The dipole moment μ_z of NCS from energy bounds alone

NCS is linear, in the order N–C–S along z. It has N–C = 1.18 Å and C–S = 1.63 Å. Ĥ is the Coulomb Hamiltonian of 15 electrons (14 more are frozen) in 10 orbitals: 6σ² 7σ² 8σ² 9σ² 2π⁴ 3π³ of Hartree–Fock (ROHF) in cc-pVDZ, and the lowest 2 of the 4 virtual combinations closest to the STO-3G space. Its rounded integrals define a finite-basis problem, not the continuum one. Energies are in mEh, with totals counted from E(ROHF) = −489.805 Eh. The spin-averaged Fock levels are 6σ −1246 (54% on N), 7σ −1058 (62% on S), 8σ −672 (60% on S), 9σ −580 (75% on N), 2π −550/−522, 3π −408/−256 and 4π 286/296. Percentages are uncertified weights of orbitals on atoms and, below, of vectors in excitations i → a of the ROHF determinant (only the largest are listed).

ψ is the lowest of 830 ²B₂ states (in C₂v), and A is the dipole moment μ_z, Σqz over all charges q, about the centre of nuclear charge (in D). Operators are projected on these states. Enclose ⟨A⟩ in ψ from the concavity of the lowest energy of Ĥ + λA, using a sharp floor under the second level and these trial states, found anew at each λ in fixed orbitals: configuration interaction truncated by excitation rank. Bounds are rounded outwards. Widths are taken from the printed bounds; other table entries, intermediate steps and diagnostics use unrounded values.

As exceptions, the worked example's bounds on ⟨A⟩, its δ, each λ* and ratios quoted in the text come from the printed numbers. The Ritz bound U is rounded up, and Temple's L down.

Shell by shell, ROHF gives −25.634 (frozen electrons) + 2×5.819 (6σ) − 2×1.637 (7σ) − 2×1.827 (8σ) + 2×6.750 (9σ) + 4×3.650 (2π) − 3×1.495 (3π) ≈ 2.69. A's spectrum lies between A₋ = −27.4 and A₊ = 47.1. With ψ as a trial state, the lowest ²B₂ level of Ĥ + λ(A − 2.7) obeys E₀(λ) ≤ E₀(0) + λ(⟨A⟩ − 2.7). So ⟨A⟩ is enclosed by a Ritz bound U ≥ E₀(0) and Temple's L = E − σ²/(β − E) ≤ E₀(±λ), where E and σ are a trial state's mean energy and spread. β is the second level (at λ = 0, 69% 2π → 3π) rounded down, and is proved by an untimed Cholesky factorization after lifting the lowest state. λ is in mEh per D.

CISDT (372 functions) has U = −86.4. At λ = 20, L = −124.45 − 60.194²/(−9 + 124.45) ≈ −155.9, so ⟨A⟩ ≥ 2.7 + (−155.9 + 86.4)/20 ≈ −0.8. At λ = −20, L = −109.39 − 57.171²/(82 + 109.39) ≈ −126.5, so ⟨A⟩ ≤ 2.7 + (−86.4 + 126.5)/20 ≈ 4.8.
λ | E | σ | β | L | ⟨A⟩
−50 | −265.0 | 46.6 | −64 | −275.8 | ≤ 6.5
−20 | −109.4 | 57.2 | 82 | −126.5 | ≤ 4.8
−10 | −91.1 | 65.6 | 84 | −115.7 | ≤ 5.7
−5 | −87.1 | 68.4 | 78 | −115.5 | ≤ 8.6
0 | −86.4 | 70.0 | 67 | −118.4 | –
5 | −89.3 | 70.2 | 53 | −123.9 | ≥ −4.8
10 | −96.0 | 68.8 | 34 | −132.4 | ≥ −1.9
20 | −124.5 | 60.2 | −9 | −155.9 | ≥ −0.8
50 | −362.7 | 55.5 | −122 | −375.5 | ≥ −3.1

Summed over excited states, the uncertified curvature −E₀″(0) is χ = 2×1.25²/157 (69% 2π → 3π) + 2×4.37²/481 (50% 3π → 4π) + 2×1.72²/628 (41% 2π → 4π) + 2×2.42²/706 (54% 2π → 4π) + … ≈ 0.134. If the uncertainty δ = U − L(0) = 32.0 and χ stayed constant, ±λ would give a width of 2δ/λ + χλ, which is least, 5.9, at λ* = √(64.0/0.134) ≈ 22. Of the actual 5.6, rounding aside, about 54% comes from curvature, 41% from the errors of L and the rest from the error of U.

For each trial space, trying round λ in a range set by λ*, the excitation gap and A's spread, and with the width in units of 0.220, the distance from ROHF's 2.692 to the uncertified true 2.472:
trial | dimension | ms each | δ | λ* | best λ tried | lower | upper | width
ROHF | 1 | <0.1 | 1700 | 160 | 10, −20 | A₋ | A₊ | 340
CIS | 9 | 0.2 | 1400 | 140 | ±50 | −14 | 17 | 140
CISD | 92 | 0.5 | 54 | 28 | 10, −20 | −6 | 8 | 64
CISDT | 372 | 6 | 32 | 22 | ±20 | −0.8 | 4.8 | 25
CISDTQ | 724 | 37 | 0.079 | 1.1 | ±1 | 2.31 | 2.62 | 1.4

From CISDT to CISDTQ, δ shrinks 410-fold and the width 18-fold. The ROHF value, 2.692, is first excluded by CISDTQ, and that proves that correlation in this space lowers ⟨A⟩ by 0.07 to 0.39 D. ⟨A⟩ is positive, as CISDTQ is the first to prove, so that the N end is the negative one. Of the uncertified shift, −0.220, changes of occupation (chiefly 8σ −0.004, 9σ −0.004, 2π −0.106, 3π −0.023 and 4π +0.140) supply 0.235. The other −0.455 is off-diagonal, A_pq times the density matrix, with its largest terms from 2π–3π (2×3.24×(−0.0548) ≈ −0.36), 3π–4π (2×2.87×0.0506 ≈ 0.29) and 2π–3π (2×5.07×(−0.0262) ≈ −0.27).